Quantum bond vibrations in an acyclic C₁₃H₁₅ skeleton

In a Su–Schrieffer–Heeger model without Coulomb terms, 13 π electrons in all, each of spin ½, move on 13 carbon atoms, bonded along 1–2–3–4–5–6–7–8–9–10–11, 6–12–13. The one-electron matrix h has −t on each of the 12 bonds, and each t is the coordinate of its own untruncated oscillator, with the potential (t − 1)²/κ and the quantum ω. In units of an unstrained bond's hopping, κ = 0.8 and ω = 0.1. Enclose the ground energy E, counted from the free oscillators' zero-point energy.

Bounds are rounded outwards (lower ones down, upper ones up), and both terms of a bond's energy are rounded so as to lower it. The tables' gaps come from the printed numbers.

At t = 1, det(x + h) = x(x − 1)²(x + 1)²(x² − 3)(x⁶ − 7x⁴ + 12x² − 2). The occupied Hückel levels are −2.084, −1.732, −1.572, −1.000, −1.000, −0.432, 0, the last singly, which before rounding give −15.639. A Lewis structure that doubles 2–3, 4–5, 6–7, 8–9, 10–11, 12–13, at t = 1.8, gives E ≤ −6·2.8 = −16.8.

At any geometry the electrons' energy is at least −tr|X|, with X = h − μ, and tr|X| ≤ tr(A + XA⁻¹X)/2 for every matrix A > 0. That is quadratic in the t's, so H lies above a set of softened harmonic oscillators. For μ = 0 and a diagonal A, each atom adds −A/2. A bond gains −ct², with c the mean of 1/A on its two atoms, and its ground energy is −c/(1 − κc) + (ω/2)(√(1 − κc) − 1).
A = 2.2, as in McClelland's bound, gives E ≥ −13·1.1 − 12(0.7143 + 0.0102) = −22.994. Better, take A = 1.7 on the three atoms with one bond, 2.2 on the nine atoms with two bonds and 2.6 on the one atom with three bonds:
three bonds of type 1–2: c = 195/374, 1 − κc = 109/187, energy −0.8945 − 0.0119
six bonds of type 2–2: c = 5/11, 1 − κc = 7/11, energy −0.7143 − 0.0102
three bonds of type 2–3: c = 60/143, 1 − κc = 95/143, energy −0.6316 − 0.0093
So E ≥ −(3·1.7 + 9·2.2 + 1·2.6)/2 − 3·0.9064 − 6·0.7245 − 3·0.6409 = −22.7389.

From above, relaxing the bonds to t = 1 + κp, with p the bond order, moves the levels to −3.06, −2.62, −2.38, −1.68, −1.60, −0.82, 0, at an elastic cost of 4.368. From the unrounded levels, that determinant gives E ≤ −19.950, and mixing in states with one phonon and one electron–hole pair gives E ≤ −19.994 (30 ms). The tables give upper minus lower bound relative to the upper bound's gain over Hückel, here 4.355. The choice A = |X|, with μ at the Fermi level, makes the inequality exact at one geometry, but here μ lies on the half-filled level, so |X| is singular. The first two rows are worked above, and the last bound is a separate certificate with a full matrix A.
A | E ≥ | gap
a number | −22.994 | 69%
by number of bonds | −22.7389 | 63%
optimized (10 ms) | −20.360 | 8.4%

The optimized A leaves frequencies of 0.24, 0.30, 0.39, 0.43, 0.44, 0.65, 0.72, 0.76, 0.77, 0.80, 0.80, 0.82 times ω. Against the determinant it loses 0.410, 41% of that in the potential's minimum and 59% in zero-point energy, while the phonon admixture gains 0.044. Uncertified:
bonds | relaxed t | mean t in the lower bound
1–2, 10–11 | 1.71 | 1.70
2–3, 9–10 | 1.36 | 1.35
3–4, 8–9 | 1.59 | 1.58
4–5, 7–8 | 1.46 | 1.46
5–6, 6–7 | 1.49 | 1.48
6–12 | 1.27 | 1.28
12–13 | 1.75 | 1.74

one change | range of relaxed t | E ≥, optimized A | E ≤ | gap
ω = 0.03 | as above | −20.180 | −19.963 | 5.0%
ω = 0.3 | as above | −20.798 | −20.068 | 16%
ω = 0.5 | as above | −21.183 | −20.130 | 23%
ω = 1 | as above | −22.048 | −20.252 | 39%
κ = 0.1 | 1.04 to 1.09 | −16.266 | −16.179 | 16%
κ = 0.2 | 1.08 to 1.18 | −16.856 | −16.721 | 12%
κ = 0.3 | 1.12 to 1.27 | −17.441 | −17.263 | 11%
κ = 1.2 | 1.37 to 2.14 | −22.726 | −22.203 | 8.0%
κ = 1.5 | 1.43 to 2.44 | −24.530 | −23.874 | 8.0%